5 to 17 fermions held together by an exponential well in one dimension

N identical fermions move in the one-dimensional continuum at zero total momentum, with H = Σpᵢ²/2m + Σv(rᵢⱼ) over all pairs and v(r) = −12 exp(−r). Units are ħ = m = 1. They have three spin states. Bound the bottom E of the spectrum when these hold 2 + 2 + 1, 4 + 4 + 3, 5 + 4 + 4 or 6 + 6 + 5 particles.

Bounds are rounded outwards (lower ones down, upper ones up), with each boson energy in the summary rounded up. Gaps come from the printed numbers.

Pairs. At zero total momentum H is the sum over pairs of ap² + v with a = 2/N (Hall–Post), so an even pair is above that operator's lowest even level, and an odd pair above its lowest odd one (0 if there is none). Even pairs outnumber odd ones by at most Σ(column − row) over the Young diagram whose columns are the spin populations.
Stars. H is also half the sum, over each choice of a central particle, of the others moving independently around it in ap² + v with a = 1/(N − 1) (Lévy-Leblond). They must fill its levels by Pauli's rule. Let Fₙ be the sum of the lowest n, and F′ₙ the same for particles that must vanish at the centre, which see each odd level twice. A spin state with n particles then contributes [(N − n)Fₙ + nF′ₙ₋₁]/2.
Upper bounds come from determinants of oscillator orbitals, the lowest being exp(−r²/2s). With Q quanta, their internal kinetic energy is (Q + (1/2)(N − 1))/2s, and their potential energy is a sum of Talmi integrals Iₖ, the means of v in the densities r²ᵏ exp(−r²/2s). As v is concave in r², any tangent α + λr² lies above it, and that solvable problem bounds E from the same side (envelope theory).

N = 2 + 2 + 1. At a = 2/5 the even and odd levels are at least −8.518 and −4.740. The diagram gives 2, so at least 4 of the 10 pairs are odd, and E ≥ 6 × (−8.518) + 4 × (−4.740) ≥ −70.07. At a = 1/4 the lowest states are at or above −8.969, −5.578 and −3.784, so E ≥ 3 F₂ + 2 F′₁ + 2 F₁ = 3 × (−14.547) + 2 × (−5.578) + 2 × (−8.969) ≥ −72.74. The determinant has Q = 2 and ⟨H⟩ = 2/s + (23/4)I₀ + (7/2)I₁ + (3/4)I₂. At s = 0.138, I₀, I₁, … ≈ −9.132, −6.836, −5.619, so ⟨H⟩ ≈ 14.493 − 80.649 and E ≤ −66.15. The tangent at r = 0.475 has α ≈ −9.235 and λ ≈ 7.855, so E ≤ 10α + 4√(10λ) ≤ −56.89.

N = 4 + 4 + 3. At a = 2/11 the even and odd levels are at least −9.245 and −6.110. The diagram gives −5, so at least 30 of the 55 pairs are odd, and E ≥ 25 × (−9.245) + 30 × (−6.110) ≥ −414.5. At a = 1/10 the lowest states are at or above −9.703, −7.021, −5.471, −4.199 and −3.248, so E ≥ 7 F₄ + 4 F′₃ + 4 F₃ + 1.5 F′₂ = 7 × (−26.394) + 4 × (−18.241) + 4 × (−22.195) + 1.5 × (−14.042) ≥ −367.6. The determinant has Q = 15 and ⟨H⟩ = 10/s + ⟨V⟩. At s = 0.113, ⟨H⟩ ≈ 88.50 − 401.46 and E ≤ −312.9. The tangent at r = 0.605 has α ≈ −8.535 and λ ≈ 5.416, so E ≤ 55α + 20√(22λ) ≤ −251.1.

N = 5 + 4 + 4. At a = 2/13 the even and odd levels are at least −9.380 and −6.376. The diagram gives −10, so at least 44 of the 78 pairs are odd, and E ≥ 34 × (−9.380) + 44 × (−6.376) ≥ −599.5. At a = 1/12 the lowest states are at or above −9.829, −7.276, −5.781, −4.543, −3.604 and −2.801, so E ≥ 4 F₅ + 2.5 F′₄ + 9 F₄ + 4 F′₃ = 4 × (−31.033) + 2.5 × (−23.638) + 9 × (−27.429) + 4 × (−19.095) ≥ −506.5. The determinant has Q = 22 and ⟨H⟩ = 14/s + ⟨V⟩. At s = 0.11, ⟨H⟩ ≈ 127.3 − 554.0 and E ≤ −426.7. The tangent at r = 0.642 has α ≈ −8.342 and λ ≈ 4.918, so E ≤ 78α + 28√(26λ) ≤ −334.0.

N = 6 + 6 + 5. At a = 2/17 the even and odd levels are at least −9.586 and −6.784. The diagram gives −24, so at least 80 of the 136 pairs are odd, and E ≥ 56 × (−9.586) + 80 × (−6.784) ≥ −1080. At a = 1/16 the lowest states are at or above −10.014, −7.656, −6.251, −5.070, −4.159, −3.365 and −2.721, so E ≥ 11 F₆ + 6 F′₅ + 6 F₅ + 2.5 F′₄ = 11 × (−36.515) + 6 × (−28.817) + 6 × (−33.150) + 2.5 × (−25.452) ≥ −838. The determinant has Q = 40 and ⟨H⟩ = 24/s + ⟨V⟩. At s = 0.106, ⟨H⟩ ≈ 226.4 − 920.3 and E ≤ −693. The tangent at r = 0.712 has α ≈ −7.984 and λ ≈ 4.135, so E ≤ 136α + 48√(34λ) ≤ −516.

Summary. The first bound puts every pair in the even level. The gap is between the best lower bound and the upper one, relative to the size of the lower bound.
N | no Pauli rule | parity | stars | upper bound | gap
2 + 2 + 1 | −85.18 | −70.07 | −72.74 | −66.15 | 5.6% (parity)
4 + 4 + 3 | −508.5 | −414.5 | −367.6 | −312.9 | 15% (stars)
5 + 4 + 4 | −731.7 | −599.5 | −506.5 | −426.7 | 16% (stars)
6 + 6 + 5 | −1304 | −1080 | −838 | −693 | 17% (stars)
Subtracting the energy of a Gaussian state of as many bosons proves that antisymmetry costs at least −70.07 + 84.85 = 14.78 for N = 5, −367.6 + 507.1 = 139.5 for N = 11, −506.5 + 729.9 = 223.4 for N = 13 and −838 + 1301 = 463 for N = 17.